Lower bounds from smaller clusters, for a trion on a neutral donor with hole mass 20 and electron mass 1

Five point charges move in continuous three-dimensional space, with H = Σ pᵢ²/2mᵢ + Σᵢ<ⱼ qᵢqⱼ/rᵢⱼ and ħ = 1. Particles 1 to 5 have charges +1, +1, −1, −1, −1 and masses ∞, 20, 1, 1, 1. E is the bottom of the spectrum. No exclusion principle is imposed, as if identical particles were bosons or all had different internal states. Labels such as 13 name groups of particles. Bound E by splitting H.

Bounds are rounded outwards (lower ones down, upper ones up). Gaps, and percentages of them, come from the printed numbers.

If H is split into pieces, E is at least the sum of their ground energies. An attraction −g/r with kinetic energy νk²/2, where the momentum k is conjugate to the separation, has the ground energy −g²/(2ν). An isolated pair has ν = 1/mᵢ + 1/mⱼ:
attracting pairs | g | ν | energy alone
13, 14, 15 | 1 | 1 | −0.5
23, 24, 25 | 1 | 1.05 | −10/21

Drop the repulsions (12, 34, 35, 45) and divide each particle's kinetic energy equally among its attractions. Rounded down, the pairs get ν₁₃ = ν₁₄ = ν₁₅ = 0.5; ν₂₃ = ν₂₄ = ν₂₅ = 0.5166, so E ≥ −½[3 × 1/0.5 + 3 × 1/0.5166] ≥ −5.9037. Tuning the shares was found to gain under 1%.

Any combination Σcₙpₙ with cⱼ − cᵢ = 1 (and c₁ = 0) is conjugate to the separation of i and j. A semidefinite program picks
k₁₃ = 0.099p₂ + p₃ + 0.044p₄ + 0.044p₅, ν₁₃ = 0.563
k₁₄ = 0.099p₂ + 0.044p₃ + p₄ + 0.044p₅, ν₁₄ = 0.563
k₁₅ = 0.099p₂ + 0.044p₃ + 0.044p₄ + p₅, ν₁₅ = 0.563
k₂₃ = −0.139p₂ + 0.861p₃ − 0.052p₄ − 0.052p₅, ν₂₃ = 0.576
k₂₄ = −0.139p₂ − 0.052p₃ + 0.861p₄ − 0.052p₅, ν₂₄ = 0.576
k₂₅ = −0.139p₂ − 0.052p₃ − 0.052p₄ + 0.861p₅, ν₂₅ = 0.576
To three decimals, Σνk² is 0.05p₂² + 0.995p₃² + 0.995p₄² + 0.995p₅² + 0.001p₃·p₄ + 0.001p₃·p₅ + 0.001p₄·p₅, and twice the kinetic energy is 0.05p₂² + p₃² + p₄² + p₅². Unrounded, the latter minus the former is positive semidefinite. So E ≥ −½[3 × 1/0.563 + 3 × 1/0.576] ≥ −5.2685.

A triple can also keep part of a repulsion. Each takes a positive part of the kinetic form, which fixes its three ν (rounded here, with their shares of the isolated values; the rest of each is spent in triples that lack that pair). Its energy is at least inf (hφ)/φ for its Hamiltonian h and any φ > 0 (Barta). Here log φ is a polynomial of 255 terms in compactified distances, and Bernstein expansions verify the infimum. With optimized shares:
134 (and likewise 135, 145): potential −0.365/r₁₃ − 0.365/r₁₄ + 0.5/r₃₄, with ν₁₃ = 0.2279 (23%), ν₁₄ = 0.2279 (23%), ν₃₄ = 0.4148 (21%). Its pair 13 alone would have −0.2923, and the triple is above −0.29271.
234 (and likewise 235, 245): potential −0.365/r₂₃ − 0.365/r₂₄ + 0.5/r₃₄, with ν₂₃ = 0.2279 (22%), ν₂₄ = 0.2279 (22%), ν₃₄ = 0.1525 (7.6%). Its pair 23 alone would have −0.2923, and the triple is above −0.29272.
123 (and likewise 124, 125): potential −0.27/r₁₃ − 0.27/r₂₃ + (1/3)/r₁₂, with ν₁₃ = 0.2314 (23%), ν₂₃ = 0.2314 (22%), ν₁₂ < 0.0001. Its pair 13 alone would have −0.1575, and the triple is above −0.15801.
So E ≥ −3 × 0.29271 − 3 × 0.29272 − 3 × 0.15801 ≥ −2.2304.

From above, 300 correlated Gaussians give E ≤ −1.1846, in ball arithmetic. Relative to that energy:
pieces | E ≥ | gap | seconds
pairs, equal shares | −5.9037 | 398% | –
pairs, mixed momenta | −5.2685 | 345% | 0.02
triples | −2.2304 | 88% | 63
Thus −2.2304 ≤ E ≤ −1.1846, from the row for triples. Triples close 74% of the gap that pairs leave.

The rest is uncertified. The triples' own trial energies add up to −2.2264, so up to about 0.38% of their gap comes from bounding them, and the rest from the splitting. With the repulsions dropped, the best triples would give about −5.04. In the Gaussian state the repulsion is 0.637 (12) and 1.29 (34, 35, 45), or 47% of the pairs' gap of 4.0839. Each triple's mean in that state exceeds its bound. The last column is the loss, relative to |E|, of the best splitting without that triple and its copies.
triple | mean | excess, over all copies | loss without it
134 (×3) | −0.15806 | 0.40395 | 48%
234 (×3) | −0.14929 | 0.43029 | 48%
123 (×3) | −0.08753 | 0.21144 | 42%

The relaxations' optimal ⟨1/r⟩, beside the Gaussian state's:
pairs | coupling | pairs' optimum | triples' optimum | Gaussians
12 | +1 | dropped | 0.36 | 0.637
13, 14, 15 | −1 | 1.78 | 0.80 | 0.726
23, 24, 25 | −1 | 1.74 | 0.80 | 0.705
34, 35, 45 | +1 | dropped | under 0.004 | 0.429